Weighted Anderson clusters for the spin-½ Heisenberg ladder with columnar dimerization

Each cell n ∈ ℤ has spins aₙ, bₙ, cₙ and dₙ of length ½ (ħ = 1), and

H = Σₙ [aₙ·cₙ + bₙ·dₙ + 0.5 (cₙ·aₙ₊₁ + dₙ·bₙ₊₁) + 2 (aₙ·bₙ + cₙ·dₙ)].

Bound the ground-state energy per cell, e, by sharing each coupling among its copies in a finite cluster, equally and then optimally.

Gaps and percentage ranges come from the printed, rounded bounds, and the ranges are rounded outwards (lower ends down, upper ends up).

If the translates of K add up to H, then e is at least K's lowest level. All bounds are verified and rounded outwards. On the consecutive sites a₁, b₁, c₁, d₁, a₂, b₂ (written a₁…b₂), equal shares give

K = a₁·c₁ + b₁·d₁ + (1/2) (c₁·a₂ + d₁·b₂) + a₁·b₁ + a₂·b₂ + 2 c₁·d₁.

The sectors of K begin at −3.391 for total spin 0 (5 multiplets), −2.453 for 1 (9), −1.208 for 2 (5) and 1.75 for 3 (1). The lowest is a root of 64λ³ + 304λ² + 300λ + 17. So e ≥ −3.391.

The lowest multiplet has ⟨a₁·b₁⟩ = −0.63 and ⟨a₂·b₂⟩ = −0.72. To first order, moving part of a positive coupling to a copy with a higher mean raises the level. Optimizing and rounding gives

K = a₁·c₁ + b₁·d₁ + 0.5 c₁·a₂ + 0.5 d₁·b₂ + 2 a₁·b₁ + 2 c₁·d₁.

The sectors of K begin at −3.3415 for total spin 0, −3.264 for 1, −1.404 for 2 and 1.75 for 3. The lowest is a root of 64λ³ + 304λ² + 268λ − 111. So e ≥ −3.342.

Matrix-product states of bond dimension χ give e ≤ −3.086 (χ = 2), −3.2745 (χ = 4), −3.27896 (χ = 8) and −3.27897 (χ = 16 to 48). For 13 of the 32 clusters tried, picked by their results, the table has the lower bound with equal shares, that level's total spin, and the bound with optimized shares. A gap is the distance to −3.27897 as a fraction of |e| ≈ 3.27897.

cluster | spins | states | equal shares | total spin | gap | optimized | gap | time
d₁…a₃ | 6 | 64 | −3.292 | 1 | 0.40% | −3.292 | 0.40% | 0.01 s
c₁…a₃ | 7 | 128 | −3.372 | ½ | 2.8% | −3.290 | 0.34% | 0.05 s
a₁…d₂ | 8 | 256 | −3.335 | 0 | 1.7% | −3.2870 | 0.24% | 0.08 s
a₁…a₃ | 9 | 512 | −3.301 | ½ | 0.67% | −3.2819 | 0.089% | 0.1 s
d₁…a₄ | 10 | 1024 | −3.2821 | 1 | 0.095% | −3.28061 | 0.050% | 0.1 s
a₁…c₃ | 11 | 2048 | −3.292 | ½ | 0.40% | −3.2801 | 0.034% | 0.4 s
a₁…d₃ | 12 | 4096 | −3.306 | 0 | 0.82% | −3.27971 | 0.023% | 0.9 s
b₁…a₄ | 12 | 4096 | −3.2814 | 0 | 0.074% | −3.27997 | 0.030% | 0.4 s
c₁…b₄ | 12 | 4096 | −3.412 | 0 | 4.1% | −3.27967 | 0.021% | 0.9 s
d₁…c₄ | 12 | 4096 | −3.2814 | 0 | 0.074% | −3.27997 | 0.030% | 0.4 s
a₁…a₄ | 13 | 8192 | −3.291 | ½ | 0.37% | −3.27947 | 0.015% | 1 s
d₁…a₅ | 14 | 16384 | −3.2807 | 1 | 0.053% | −3.27941 | 0.013% | 3 s
a₁…b₄ | 14 | 16384 | −3.325 | 0 | 1.4% | −3.27928 | 0.0095% | 4 s

So −3.27928 ≤ e ≤ −3.27897. The lower bound comes from the row a₁…b₄, by a separate certificate that is not printed. Optimized, a₁…c₃ already beats the −3.2807 of 14 spins with equal shares. On a₁…c₃ optimizing gains 0.0119. With the rest kept equal, reweighting aₙ·cₙ and bₙ·dₙ alone recovers 0.3% of the unrounded gain; cₙ·aₙ₊₁ and dₙ·bₙ₊₁ alone, 2%; aₙ·bₙ and cₙ·dₙ alone, 18% (separate gains need not add up).

On a₁…b₄, the rounded shares below, listed from left to right, prove e ≥ −3.27971. This cluster's −3.27928 in the table above uses the shares before rounding. At the optimum, some state of the lowest level gives all copies of a term one mean. The means are uncertified.

term | copies' means at equal shares | new shares | common mean at the optimum | trial state
aₙ·cₙ | −0.29, −0.28, −0.28 | 0.08, 0.53, 0.39 | −0.244 | −0.244
bₙ·dₙ | −0.29, −0.28, −0.28 | 0.08, 0.54, 0.38 | −0.244 | −0.244
cₙ·aₙ₊₁ | −0.11, −0.11, −0.12 | 0.16, 0.27, 0.07 | −0.099 | −0.099
dₙ·bₙ₊₁ | −0.11, −0.11, −0.12 | 0.16, 0.27, 0.07 | −0.099 | −0.099
aₙ·bₙ | −0.66, −0.65, −0.65, −0.73 | −0.01, 0.99, 1.02, 0 | −0.673 | −0.673
cₙ·dₙ | −0.65, −0.65, −0.65 | 0.31, 1.18, 0.51 | −0.673 | −0.673

The classical energy is −1.75, so fluctuations deepen it by 87.3 to 87.4%. Linear spin-wave theory gives −2.8357, above [−3.27928, −3.27897].

With coupling J on aₙ·bₙ and cₙ·dₙ, the cluster a₁…b₂ has these rounded best shares. The upper bounds use χ ≤ 16.

J | equal-share bound | shares of aₙ·bₙ | e ≥ | e ≤
0.5 | −1.871 | 0.6, −0.1 | −1.774 | −1.678
1 | −2.259 | 1, 0 | −2.176 | −2.067
3 | −4.748 | 3, 0 | −4.718 | −4.678
4 | −6.180 | 4, 0 | −6.158 | −6.129